Uncertainty principles compared for a Coulomb-plus-cubic potential in three dimensions

(a) A particle in three dimensions has H = −∇² + V with V = r³/2 − 6/r (ħ²/2m = 1). E₀ is its lowest energy. Find which inequalities for the kinetic energy T bound E₀, and how well.
(b) E₀ is its lowest energy with angular momentum ℓ = 2. The rest is as in (a).
(c) E₀ is its lowest energy with angular momentum ℓ = 3. The rest is as in (a).

Bounds are rounded outwards (lower ones down, upper ones up). Gaps and percentages come from the rounded numbers as printed.

(a) The ground state has no node, so work among radial states. Here ∇²ψ = ψ″ + 2ψ′/r, with weight r².

The radial field r^q has divergence (q + 2)r^(q − 1), so Cauchy–Schwarz gives 4T⟨r^(2q)⟩ ≥ (q + 2)²⟨r^(q − 1)⟩². The power means ⟨r^k⟩^(1/k) grow with k.

Hardy, q = −1. T ≥ (1/4)⟨1/r²⟩, so H ≥ U = r³/2 − 6/r + 1/(4r²), and
  r²(U + 36) = r⁵/2 + 36r² − 6r + 1/4 = 36(r − 1/12)² + r⁵/2 ≥ 0
gives E₀ ≥ −36.

Coulomb, q = 0. With s = 1/⟨1/r⟩, T ≥ 1/s², while ⟨r³⟩ ≥ s³ and ⟨1/r⟩ = 1/s. So ⟨H⟩ ≥ F = s³/2 − 6/s + 1/s², and
  s²(F + 9) = s⁵/2 + 9s² − 6s + 1 = 9(s − 1/3)² + s⁵/2 ≥ 0
gives E₀ ≥ −9.

Heisenberg, q = 1. With s = √⟨r²⟩, T ≥ 9/(4s²). But ⟨1/r⟩ ≥ 1/s points the wrong way for −6/r, so the minimum of s³/2 − 6/s + 9/(4s²), about −3.809, is not shown to be a bound. Numerically it lies above E₀.

Sharing T. A share α holds off the attraction, as αT − 6⟨1/r⟩ ≥ −9/α by q = 0, and the rest uses q = 1, with s = √⟨r²⟩ and T ≥ 9/(4s²). The best share is near 0.990. For α = 99/100 the rest is at least F = s³/2 + 9/(400s²), and
  s²(F − 1/8) = s⁵/2 − s²/8 + 9/400 = (s − 1/2)²(s³/2 + s²/2 + 9s/25 + 9/100) + 3s³/200 + s²/50 ≥ 0
gives E₀ ≥ −100/11 + 1/8 = −789/88 > −8.966.

Upper bound. The mean energy of any trial state is at least E₀. Take ψ = (1 + 7r/12)φ with φ = e^(−7r/2), so that ψ′/φ = −49r/24 − 35/12. Averaging over the normalized φ², ⟨rⁿ⁺¹⟩/⟨rⁿ⟩ = (n + 3)/7, so ⟨1/r⟩ = 7/2, ⟨r⟩ = 3/7, ⟨r²⟩ = 12/49, ⟨r³⟩ = 60/343, ⟨r⁴⟩ = 360/2401 and ⟨r⁵⟩ = 360/2401. Then
  norm = ⟨49r²/144 + 7r/6 + 1⟩ = 1/12 + 1/2 + 1 = 19/12
  kinetic = ⟨2401r²/576 + 1715r/144 + 1225/144⟩ = 49/48 + 245/48 + 1225/144 = 2107/144
  potential = ⟨49r⁵/288 + 7r⁴/12 + r³/2 − 49r/24 − 7 − 6/r⟩ = 5/196 + 30/343 + 30/343 − 7/8 − 7 − 21 = −78683/2744
and E₀ ≤ (2107/144 − 78683/2744)/(19/12) < −8.869.

So −8.966 ≤ E₀ ≤ −8.869, a gap of 1.0% of the kinetic energy (9.36). Numerically (uncertified) E₀ ≈ −8.8708. On the same scale the lower bounds −36.000, −9.000 and −8.966 miss it by 290%, 1.4% and 1.0%, and the upper by 0.019%.

(b) Writing ψ = r²Yf(r), with Y a spherical harmonic, makes f a radial function in 7 dimensions, with ∇²f = f″ + 6f′/r and weight r⁶.

The radial field r^q has divergence (q + 6)r^(q − 1), so Cauchy–Schwarz gives 4T⟨r^(2q)⟩ ≥ (q + 6)²⟨r^(q − 1)⟩².

Hardy, q = −1. T ≥ (25/4)⟨1/r²⟩, so H ≥ U = r³/2 − 6/r + 25/(4r²), and
  r²(U − 1/8) = r⁵/2 − r²/8 − 6r + 25/4 = r(r − 4/3)²(r²/2 + 4r/3 + 8/3) + (3364/729)(r − 135/116)² + 7r²/5832 ≥ 0
gives E₀ ≥ 1/8 = 0.125.

Coulomb, q = 0. With s = 1/⟨1/r⟩, T ≥ 9/s², while ⟨r³⟩ ≥ s³ and ⟨1/r⟩ = 1/s. So ⟨H⟩ ≥ F = s³/2 − 6/s + 9/s², and
  s²(F − 8/5) = s⁵/2 − 8s²/5 − 6s + 9 = (s − 3/2)²(s³/2 + 3s²/2 + 27s/8 + 347/448) + (9801/2240)(s − 85/66)² ≥ 0
gives E₀ ≥ 8/5 = 1.6.

Heisenberg, q = 1. With s = √⟨r²⟩, T ≥ 49/(4s²). But ⟨1/r⟩ ≥ 1/s points the wrong way for −6/r, so the minimum of s³/2 − 6/s + 49/(4s²), about 3.082, is not shown to be a bound. Numerically it lies above E₀.

Sharing T. A share α holds off the attraction, as αT − 6⟨1/r⟩ ≥ −1/α by q = 0, and the rest uses q = 1, with s = √⟨r²⟩ and T ≥ 49/(4s²). The best share is near 0.44. For α = 1/2 the rest is at least F = s³/2 + 49/(8s²), and
  s²(F − 35/8) = s⁵/2 − 35s²/8 + 49/8 = (s − 3/2)²(s³/2 + 3s²/2 + 27s/8 + 107/64) + (45/64)(s − 11/6)² ≥ 0
gives E₀ ≥ −2 + 35/8 = 19/8 = 2.375.

Upper bound. The state f = e^(−a²r²/2) has ⟨rⁿ⁺²⟩/⟨rⁿ⟩ = (n + 7)/(2a²) and ⟨r⟩ = 16/(5√π·a), and kinetic energy 7a²/2. So ⟨H⟩ = 7a²/2 + 32/(5√π·a³) − 32a/(5√π), which has a minimum near a = 1.22, and a = 6/5 gives E₀ ≤ 126/25 + 100/(27√π) − 192/(25√π) < 2.797.

So 2.375 ≤ E₀ ≤ 2.797, a gap of 8.1% of the kinetic energy (5.24). Numerically (uncertified) E₀ ≈ 2.7704. On the same scale the lower bounds 0.125, 1.600 and 2.375 miss it by 50%, 22% and 7.5%, and the upper by 0.51%.

(c) Writing ψ = r³Yf(r), with Y a spherical harmonic, makes f a radial function in 9 dimensions, with ∇²f = f″ + 8f′/r and weight r⁸.

The radial field r^q has divergence (q + 8)r^(q − 1), so Cauchy–Schwarz gives 4T⟨r^(2q)⟩ ≥ (q + 8)²⟨r^(q − 1)⟩².

Hardy, q = −1. T ≥ (49/4)⟨1/r²⟩, so H ≥ U = r³/2 − 6/r + 49/(4r²), and
  r²(U − 123/40) = r⁵/2 − 123r²/40 − 6r + 49/4 = (r − 8/5)²(r³/2 + 8r²/5 + 96r/25 + 1117/1000) + 4(r − 383/250)² + 149/62500 ≥ 0
gives E₀ ≥ 123/40 = 3.075.

Coulomb, q = 0. With s = 1/⟨1/r⟩, T ≥ 16/s², while ⟨r³⟩ ≥ s³ and ⟨1/r⟩ = 1/s. So ⟨H⟩ ≥ F = s³/2 − 6/s + 16/s², and
  s²(F − 35/8) = s⁵/2 − 35s²/8 − 6s + 16 = s(s − 5/3)²(s²/2 + 5s/3 + 25/6) + (1055/216)(s − 9/5)² + s/108 + 7/40 ≥ 0
gives E₀ ≥ 35/8 = 4.375.

Heisenberg, q = 1. With s = √⟨r²⟩, T ≥ 81/(4s²). But ⟨1/r⟩ ≥ 1/s points the wrong way for −6/r, so the minimum of s³/2 − 6/s + 81/(4s²), about 5.831, is not shown to be a bound. Numerically it lies above E₀.

Sharing T. A share α holds off the attraction, as αT − 6⟨1/r⟩ ≥ −9/(16α) by q = 0, and the rest uses q = 1, with s = √⟨r²⟩ and T ≥ 81/(4s²). The best share is near 0.30. For α = 1/3 the rest is at least F = s³/2 + 27/(2s²), and
  s²(F − 106/15) = s⁵/2 − 106s²/15 + 27/2 = (s − 9/5)²(s³/2 + 9s²/5 + 243s/50 + 224/375) + 4(s − 17/10)² + s/250 + 29/6250 ≥ 0
gives E₀ ≥ −27/16 + 106/15 = 1291/240 > 5.3791.

Upper bound. The state f = e^(−a²r²/2) has ⟨rⁿ⁺²⟩/⟨rⁿ⟩ = (n + 9)/(2a²) and ⟨r⟩ = 128/(35√π·a), and kinetic energy 9a²/2. So ⟨H⟩ = 9a²/2 + 64/(7√π·a³) − 192a/(35√π), which has a minimum near a = 1.19, and a = 6/5 gives E₀ ≤ 162/25 + 1000/(189√π) − 1152/(175√π) < 5.7512.

So 5.3791 ≤ E₀ ≤ 5.7512, a gap of 5.8% of the kinetic energy (6.41). Numerically (uncertified) E₀ ≈ 5.74617. On the same scale the lower bounds 3.0750, 4.3750 and 5.3791 miss it by 42%, 21% and 5.7%, and the upper by 0.078%.